The ground-state spin of Fe₁₀Mn₄ as a 14-site fragment of the face-centred cubic lattice

Sites 1, 2, 4, 5, 7, 8, 10, 11, 13, 14 are Fe³⁺ (s = 5/2); sites 3, 6, 9, 12 are Mn²⁺ (s = 5/2). H = Σ J Sᵢ·Sⱼ over 21 bonds (model values, cm⁻¹):
J = 20 on 1–5, 1–7, 2–8, 2–10, 3–5, 3–10, 4–5, 5–7, 5–12, 5–13, 7–13, 8–10, 8–14, 10–11, 10–12, 10–14
J = 10 on 3–11, 4–6, 4–12, 9–11
J = 2 on 3–12
Without diagonalizing, which total spin from 0 to 35 has the least energy E(S)? M is the total Sᶻ.

Bounds are rounded outwards (lower ones down, upper ones up). Differences and the percentage come from the printed bounds.

Lieb–Mattis fails on the loop 1–5–7–1, with its 3 antiferromagnetic bonds. A best collinear state turns 5…10 down and frustrates 3–11, 3–12, 4–12, 5–7, 8–10, for an energy −2262.5 + 2×387.5 = −1487.5 and |M| = 5. A matrix-product state certifies E(5) ≤ −1716.7. Any sector with a lower bound above that is out.

Split H − 57M into solvable pieces, whose minima add up to a lower bound. S(A) sums the spins on the sites A, and a ⊗ b → c gives the sizes of two spins and of their sum. M′ is a piece's own M:
  10 S₄·S₆ − 40M′ is least at 5/2 ⊗ 5/2 → 3: 10×(−2.75) − 40×3 = −147.5; likewise S₉·S₁₁
  2 S₅·S(1,3) − 6M′ is least at 5/2 ⊗ 5 → 5/2: 2×(−15) − 6×(5/2) = −45; likewise S₅·S(3,13), S₁₀·S(2,12) and S₁₀·S(12,14)
  2.5 S₅·S(3,12) − 8.5M′ is least at 5/2 ⊗ 5 → 5/2: 2.5×(−15) − 8.5×(5/2) = −58.75; likewise S₁₀·S(3,12)
  2 S₅·S(1,3,4,12) is least at 5/2 ⊗ 10 → 15/2: 2×(−27.5) = −55; likewise S₅·S(3,4,12,13), S₁₀·S(2,3,11,12) and S₁₀·S(3,11,12,14)
  6 S₅·S(1,3,4,13) is least at 5/2 ⊗ 10 → 15/2: 6×(−27.5) = −165; likewise S₁₀·S(2,11,12,14)
  10 S₇·S(1,13) − 45M′ is least at 5/2 ⊗ 5 → 7/2: 10×(−11.5) − 45×(7/2) = −272.5; likewise S₈·S(2,14)
  5 S(1,5,7)² − 6M′ is least at spin 1/2: 5×0.75 − 6×(1/2) = 0.75; likewise S(2,8,10)², S(5,7,13)² and S(8,10,14)²
  0.5 S(3,5,12)² − 3.5M′ is least at spin 5/2: 0.5×8.75 − 3.5×(5/2) = −4.375; likewise S(3,10,12)²
  5 S(3,10,11)² − 17M′ is least at spin 3/2: 5×3.75 − 17×(3/2) = −6.75; likewise S(4,5,12)²
  2.5 S(3,12)·S(5,10) − 4M′ is least at 5 ⊗ 5 → 1: 2.5×(−29) − 4×1 = −76.5
Bonds in several pieces get their full J: 10 + 6 + 2×2 = 20 on 1–5, 4–5; 2×10 = 20 on 1–7, 5–7; 6 + 2×2.5 + 4×2 + 1 = 20 on 3–5; 10 + 2×2.5 + 2×2 + 1 = 20 on 3–10; 2×1 = 2 on 3–12 (and bonds equivalent by symmetry). The pieces' fields total 45 + 2×6 = 57 on 1, 2, 7, 8, 13, 14; 17 + 2×8.5 + 2×6 + 4 + 2×3.5 = 57 on 3, 12; 40 + 17 = 57 on 4, 11; 17 + 8.5 + 4×6 + 4 + 3.5 = 57 on 5, 10; 40 on 6, 9. The field missing on single spins costs at most 2×17×(5/2) = 85. Subtract the squares' s(s+1) terms, 813.75. The sum is −2×147.5 − 4×45 − 2×58.75 − 4×55 − 2×165 − 2×272.5 + 4×0.75 − 2×4.375 − 2×6.75 − 76.5 − 85 − 813.75 = −2682, so at M = S, E(S) ≥ −2682 + 57S. That reaches −1716.7 at S ≈ 16.94, and excludes S ≥ 17.

A moment bound minimizes ⟨H⟩ requiring only ⟨O†O⟩ ≥ 0 for spin polynomials O of a given degree (at degree 3, scalars and vectors on connected sites), and that S² acts as S(S+1) in the moments used. Optimality adds two facts about a sector's lowest state: ⟨[H, Sᵢ·Sⱼ×Sₖ]⟩ = 0, and ⟨[O, [H, O]]⟩ ≥ 0 for O = Σ c Sᵢ·Sⱼ. Certified bounds on E(S) (costs are for S = 5), with a dash where one wasn't run:
S | multiplets | degree 1 (37 moments, <0.1 s) ≥ | degree 2 (1303, 2 s) ≥ | + optimality (1303, 4 s) ≥ | + degree 3 (4277, 28 s) ≥ | trial ≤
0 | 5.6×10⁷ | −1958.1 | −1637.4 | – | – | –
1 | 1.7×10⁸ | −2000.9 | −1661.0 | – | – | –
2 | 2.6×10⁸ | −2028.3 | −1682.1 | – | – | –
3 | 3.4×10⁸ | −2051.3 | −1700.0 | – | – | –
4 | 4.0×10⁸ | −2069.5 | −1713.9 | −1712.8 | −1707.3 | −1706.1
5 | 4.4×10⁸ | −2081.2 | −1721.8 | −1720.7 | −1717.1 | −1716.7
6 | 4.5×10⁸ | −2081.3 | −1714.2 | −1712.9 | −1707.8 | −1705.7
7 | 4.4×10⁸ | −2074.2 | −1703.1 | – | – | –
8 | 4.2×10⁸ | −2063.6 | −1689.1 | – | – | –
9 | 3.8×10⁸ | −2050.4 | −1672.0 | – | – | –
10 | 3.3×10⁸ | −2034.8 | −1651.9 | – | – | –
11 | 2.8×10⁸ | −2016.7 | −1628.6 | – | – | –
12 | 2.3×10⁸ | −1996.1 | −1602.1 | – | – | –
13 | 1.8×10⁸ | −1972.8 | −1572.2 | – | – | –
14 | 1.4×10⁸ | −1946.7 | −1539.0 | – | – | –
15 | 1.0×10⁸ | −1917.7 | −1502.3 | – | – | –
16 | 7.3×10⁷ | −1885.6 | −1462.1 | – | – | –
17 | 5.0×10⁷ | −1850.3 | −1418.4 | – | – | –
The spins not listed are already excluded.

Degree 1 removes none; degree 2 removes S = 0 to 4 and 6 to 16. E(5) is enclosed to 0.4 cm⁻¹ (0.023% of 1716.7). So the ground state has S = 5, as the collinear state suggests. The lowest level of another spin lies between −1707.8 + 1716.7 = 8.9 and −1706.1 + 1717.1 = 11 cm⁻¹ higher.

Uncertified mean ⟨Sᶻᵢ⟩ at M = S = 5 in the last relaxation (trial state in brackets): 1.93 (1.93) on {1,2,13,14}, 2.20 (2.20) on {3,12}, 1.69 (1.71) on {4,11}, −2.00 (−2.00) on {5,10}, −1.65 (−1.66) on {6,9}, −1.61 (−1.61) on {7,8}. Over all sites they add up to M, apart from rounding.